Charge transfer with five strictly correlated electrons on 9 sites of a simple cubic lattice

A finite lattice model has five electrons, at most one per site. The sites are A (0,0,0), B (0,1,0), C (3,0,0), D (4,0,0), E (4,1,0), F (4,2,0), G (4,2,1), H (4,3,1), J (4,2,2). The Coulomb pair energy 100/r is rounded to w = 100, 71, 50, 45, 41, 35, 33, 32, 30, 25, 24, 24, 22, 22, 20, 20 at squared distances r² = 1, 2, 4, 5, 6, 8, 9, 10, 11, 16, 17, 18, 20, 21, 24, 26. For 0 ≤ x ≤ 0.8 the mean occupations are ρ = A 0.1 + x, B 0.2, C 0.2 + x, D 0.4, E 0.5, F 0.8, G 1 − x, H 1 − x, J 0.8. A plan is a mixture of configurations (lists of occupied sites) with these means, and V(x) is the least mean repulsion of any plan.

The pair energies are
    B  C   D   E   F   G   H   J
A 100 33  25  24  22  22  20  20
B     32  24  25  24  24  22  22
C        100  71  45  41  30  33
D            100  50  45  32  35
E                100  71  45  45
F                    100  71  50
G                        100 100
H                             71

Lower bounds. For a potential u on the sites, let c be the least of repulsion minus summed u over the 126 configurations. Averaging over a plan gives V(x) ≥ c + Σ u_i ρ_i(x), a line of slope u_A + u_C − u_G − u_H. Each u below is optimal at the stated x, and a configuration that attains c is in brackets.
1. At x = 0, u = (0, 7, 89, 102, 201, 235, 285, 199, 178) has c = 575 − 920 = −345 (AEFGH) and Σuρ = 974.9 − 395x, so V ≥ 629.9 − 395x.
2. At x = 0.8, u = (0, 2, 44, 37, 67, 70, 87, 19, 22) has c = 443 − 203 = 240 (ABCFG) and Σuρ = 237.1 − 62x, so V ≥ 477.1 − 62x.
3. Lines 1 and 2 cross at x ≈ 0.46, where u = (0, 4, 121, 124, 168, 174, 191, 118, 121) has c = 443 − 584 = −141 (ACEFJ) and Σuρ = 703.6 − 188x, so V ≥ 562.6 − 188x.
4. Lines 1 and 3 cross at x ≈ 0.33, where u = (0, 5, 93, 96, 168, 196, 242, 169, 151) has c = 484 − 700 = −216 (ACFGH) and Σuρ = 830.6 − 318x, so V ≥ 614.6 − 318x.
5. Lines 2 and 3 cross at x ≈ 0.68, where u = (0, 2, 121, 124, 154, 160, 177, 104, 107) has c = 483 − 582 = −99 (ACDFG) and Σuρ = 645.8 − 160x, so V ≥ 546.8 − 160x.
6. Lines 1 and 4 cross at x ≈ 0.20, where u = (0, 5, 93, 106, 191, 225, 271, 185, 167) has c = 487 − 787 = −300 (ADFGH) and Σuρ = 927.1 − 363x, so V ≥ 627.1 − 363x.
7. Lines 3 and 5 cross at x ≈ 0.56, where u = (0, 4, 121, 124, 156, 162, 179, 106, 109) has c = 443 − 548 = −105 (ACEFJ) and Σuρ = 654.4 − 164x, so V ≥ 549.4 − 164x.
8. Lines 2 and 5 cross at x ≈ 0.71, where u = (0, 2, 47, 48, 78, 84, 101, 30, 33) has c = 436 − 235 = 201 (ABDFG) and Σuρ = 292.6 − 84x, so V ≥ 493.6 − 84x.
9. Lines 1 and 6 cross at x ≈ 0.09, where u = (0, 7, 89, 102, 192, 226, 276, 190, 169) has c = 575 − 884 = −309 (AEFGH) and Σuρ = 938 − 377x, so V ≥ 629 − 377x.
10. Lines 4 and 6 cross at x ≈ 0.28, where u = (0, 5, 93, 96, 181, 215, 261, 175, 157) has c = 484 − 744 = −260 (ACFGH) and Σuρ = 882.1 − 343x, so V ≥ 622.1 − 343x.
11. Lines 6 and 9 cross at x ≈ 0.14, where u = (0, 7, 93, 106, 196, 230, 276, 190, 169) has c = 575 − 892 = −317 (AEFGH) and Σuρ = 945.6 − 373x, so V ≥ 628.6 − 373x.

Upper bounds. At both ends, and wherever the highest line changes, a plan attains it:
x = 0: 0.4 DFGHJ + 0.1 AEFGH + 0.1 BEFGH + 0.1 BEGHJ + 0.1 CEGHJ + 0.1 CFGHJ + 0.1 EFGHJ costs 0.4·654 + 0.1·575 + 0.1·582 + 0.1·525 + 0.1·607 + 0.1·641 + 0.1·753 = 629.9.
Lines 1 and 9, x = 0.9/18 = 0.05: 0.4 DFGHJ + 0.15 BEFGH + 0.15 CEGHJ + 0.1 CFGHJ + 0.05 AEFGH + 0.05 AEFGJ + 0.05 AEFHJ + 0.05 BEGHJ costs 0.4·654 + 0.15·582 + 0.15·607 + 0.1·641 + 0.05·575 + 0.05·554 + 0.05·468 + 0.05·525 = 610.15.
Lines 9 and 11, x = 0.4/4 = 0.1: 0.3 DFGHJ + 0.2 CEGHJ + 0.1 AEFGJ + 0.1 AEFHJ + 0.1 BDFGH + 0.1 BEFGH + 0.1 CFGHJ costs 0.3·654 + 0.2·607 + 0.1·554 + 0.1·468 + 0.1·492 + 0.1·582 + 0.1·641 = 591.3.
Lines 11 and 6, x = 1.5/10 = 0.15: 0.2 BDFGH + 0.2 CEGHJ + 0.2 DFGHJ + 0.15 AEFGJ + 0.1 AEFHJ + 0.1 CFGHJ + 0.05 CEFHJ costs 0.2·492 + 0.2·607 + 0.2·654 + 0.15·554 + 0.1·468 + 0.1·641 + 0.05·561 = 572.65.
Lines 6 and 10, x = 5/20 = 0.25: 0.2 ADFGH + 0.2 BDFGJ + 0.2 CEGHJ + 0.15 CEFHJ + 0.1 AEFHJ + 0.1 CFGHJ + 0.05 AEFGJ costs 0.2·487 + 0.2·474 + 0.2·607 + 0.15·561 + 0.1·468 + 0.1·641 + 0.05·554 = 536.35.
Lines 10 and 4, x = 7.5/25 = 0.3: 0.2 ADFGH + 0.2 CEFHJ + 0.2 CEGHJ + 0.1 ADFGJ + 0.1 AEFHJ + 0.1 BCFGJ + 0.1 BDFGJ costs 0.2·487 + 0.2·561 + 0.2·607 + 0.1·469 + 0.1·468 + 0.1·471 + 0.1·474 = 519.2.
Lines 4 and 3, x = 52/130 = 0.4: 0.3 ADFGJ + 0.3 CEFHJ + 0.2 BCEGH + 0.1 ACFGJ + 0.1 ADFHJ costs 0.3·469 + 0.3·561 + 0.2·461 + 0.1·466 + 0.1·396 = 487.4.
Lines 3 and 7, x = 13.2/24 = 0.55: 0.2 ACEGH + 0.2 BCEFJ + 0.15 ADFGJ + 0.15 CDFHJ + 0.1 ACEFJ + 0.1 ACFGJ + 0.1 ADFHJ costs 0.2·457 + 0.2·447 + 0.15·469 + 0.15·517 + 0.1·443 + 0.1·466 + 0.1·396 = 459.2.
Lines 7 and 5, x = 2.6/4 = 0.65: 0.3 ACEFJ + 0.2 ACEGH + 0.2 BCDFJ + 0.1 ACFGJ + 0.1 ADFHJ + 0.05 ADFGJ + 0.05 CDFHJ costs 0.3·443 + 0.2·457 + 0.2·415 + 0.1·466 + 0.1·396 + 0.05·469 + 0.05·517 = 442.8.
Lines 5 and 8, x = 53.2/76 = 0.7: 0.3 ACEFJ + 0.2 ACEGH + 0.2 BCDFJ + 0.1 ACDFJ + 0.1 ACFGJ + 0.1 ADFHJ costs 0.3·443 + 0.2·457 + 0.2·415 + 0.1·413 + 0.1·466 + 0.1·396 = 434.8.
Lines 8 and 2, x = 16.5/22 = 0.75: 0.3 ACEFJ + 0.2 ACDFJ + 0.15 ACEGH + 0.15 BCDFJ + 0.1 ACFHJ + 0.05 ABDFG + 0.05 ACEGJ costs 0.3·443 + 0.2·413 + 0.15·457 + 0.15·415 + 0.1·395 + 0.05·436 + 0.05·460 = 430.6.
x = 0.8: 0.3 ACDFJ + 0.3 ACEFJ + 0.1 ABCFG + 0.1 ACEGH + 0.1 ACEHJ + 0.1 BCDFJ costs 0.3·413 + 0.3·443 + 0.1·443 + 0.1·457 + 0.1·392 + 0.1·415 = 427.5.
Mixing neighbouring plans attains it in between, so V is exact throughout. Its greatest sag below its end-to-end chord is 41.3, and relative to that the largest gap was 67% with 2 lines, 24% with 3, 8.6% with 4 or 5, 2.1% with 6 or 7, 1.6% with 8, 1.3% with 9 and 0.35% with 10.

At a kink two potentials are optimal, so their difference stops a combination of counts n from fluctuating:
x | slope | in every optimal plan
0.05 | −395 → −377 | n(ABCD) = 1
0.1 | −377 → −373 | n(CDEF) = 2
0.15 | −373 → −363 | 5n(ACD) + 3n(BJ) = 8
0.25 | −363 → −343 | n(ABC) = 1
0.3 | −343 → −318 | 19n(FG) + 13n(E) + 6n(HJ) = 44, and also n(EFG) = 2
0.4 | −318 → −188 | 79n(CD) + 51n(AE) + 50n(B) + 29n(F) + 21n(J) = 180, and also n(AE) = 1
0.55 | −188 → −164 | n(ABCD) = 2
0.65 | −164 → −160 | n(ACD) = 2
0.7 | −160 → −84 | 38n(AB) + n(CHJ) = 40
0.75 | −84 → −62 | 11n(AB) + 8n(C) − 3n(FG) = 16, and also n(ABC) = 2
For any bias b between −318 and −188, V(x) − bx is least at x = 0.4.